Ground-state phase diagram of the Ising model on the chain

The infinite chain has a site at every integer x, and R is the distance between two sites. Each site has a spin σ = ±1, and H = Σ J σᵢσⱼ, counting each pair once, with couplings labelled by symmetry class.

class | R² | example | pairs per site
1 | 1 | 0 to 1 | 1
2 | 4 | 0 to 2 | 1
6 | 36 | −4 to 2 | 1

Bound the ground-state energy per site, E₀, for all real J₁, J₂ and J₆.

With spatial averages C = ⟨σᵢσⱼ⟩, the energy per site is E = J₁C₁ + J₂C₂ + J₆C₆. An inequality that holds in every state of a small cluster can be averaged over all the cluster's symmetry images. That makes it a linear constraint on these moments in any configuration, periodic or not. Below, a, b, c, … are the values on a cluster's sites, in order, and brackets give the classes of their pairs.

On the straight row a at 0, b at 1, c at 2 [ab, bc in class 1; ac in 2], ⟨(a−b+c)²⟩ = 3 − 4C₁ + 2C₂ ≥ 1, as the sum is odd, so L₁ = 1 − 2C₁ + C₂ ≥ 0.
On the sites of L₁, (a+b+c)² ≥ 1 gives L₂ = 1 + 2C₁ + C₂ ≥ 0.
On the straight row a at 4, b at 2, c at 0, d at −2 [ab, bc, cd in 2; da in 6], one of a = b, b = c, c = d, d ≠ a must fail. Their failure rates obey 3(1 − C₂)/2 + (1 + C₆)/2 ≥ 1, or L₃ = 2 − 3C₂ + C₆ ≥ 0.
On the straight row a at 4, b at −2, c at 0, d at 2 [bc, cd, da in 2; ab in 6], one of a = b, b ≠ c, c ≠ d, d ≠ a must fail. Their failure rates obey (1 − C₆)/2 + 3(1 + C₂)/2 ≥ 1, or L₄ = 2 + 3C₂ − C₆ ≥ 0.

These, with the obvious 1 + C₆ ≥ 0 and 1 − C₆ ≥ 0, enclose a polytope with 7 vertices. As E is linear, its least value at a vertex bounds E₀ from below.

vertex | k with Lₖ = 0 | C₁ | C₂ | C₆ | E
I | 1, 3 | 1 | 1 | 1 | J₁ + J₂ + J₆
II | 2, 3 | −1 | 1 | 1 | J₂ + J₆ − J₁
III | 2, 4 | −1/3 | −1/3 | 1 | (3J₆ − J₁ − J₂)/3
IV | 1, 2, 4 | 0 | −1 | −1 | −J₂ − J₆
V | 1, 4 | 1/3 | −1/3 | 1 | (J₁ − J₂ + 3J₆)/3
VI | 1, 3 | 2/3 | 1/3 | −1 | (2J₁ + J₂ − 3J₆)/3
VII | 2, 3 | −2/3 | 1/3 | −1 | (J₂ − 2J₁ − 3J₆)/3

Periodic structures realize these:
I: σ = +1 everywhere.
II: σ = −1 only where x ≡ 0 mod 2 (2-site cell).
III: σ = −1 only where x ≡ 0 mod 3 (3-site cell).
IV: σ = −1 only where x ≡ 0, 1 mod 4 (4-site cell).
V: σ = +1 only where x ≡ 0, 1 mod 6 (6-site cell).
VI: σ = −1 only where x ≡ 0, 1, 2, 3, 4, 5 mod 12 (12-site cell).
VII: σ = −1 only where x ≡ 0, 1, 3, 5, 8, 10 mod 12 (12-site cell).

As all 7 are realized, the bound is always exact. A realized vertex is a ground state wherever no adjacent vertex (in brackets) is lower:
I: J₁ ≤ 0 (II), J₁ + 2J₂ ≤ 0 (V), J₁ + 2J₂ + 6J₆ ≤ 0 (VI).
II: J₁ ≥ 0 (I), J₁ ≥ 2J₂ (III), J₁ ≥ 2J₂ + 6J₆ (VII).
III: 2J₂ ≥ J₁ (II), J₁ ≥ 2J₂ + 6J₆ (IV), J₁ ≥ 0 (V).
IV: 2J₂ + 6J₆ ≥ J₁ (III), J₁ + 2J₂ + 6J₆ ≥ 0 (V), J₁ + 2J₂ ≥ 0 (VI), 2J₂ ≥ J₁ (VII).
V: J₁ + 2J₂ ≥ 0 (I), J₁ ≤ 0 (III), J₁ + 2J₂ + 6J₆ ≤ 0 (IV).
VI: J₁ + 2J₂ + 6J₆ ≥ 0 (I), J₁ + 2J₂ ≤ 0 (IV), J₁ ≤ 0 (VII).
VII: 2J₂ + 6J₆ ≥ J₁ (II), J₁ ≥ 2J₂ (IV), J₁ ≥ 0 (VI).

The last table starts from the box in which each moment has its own range, and admits the Lₖ by cluster size. It counts the region's vertices and those that a structure realizes. The searches whose results were kept took 0.2 s.

inequalities | vertices | realized | relative volume
none | 8 | 2 | 3.00
up to 3 sites | 6 | 3 | 1.50
up to 4 sites | 7 | 7 | 1.00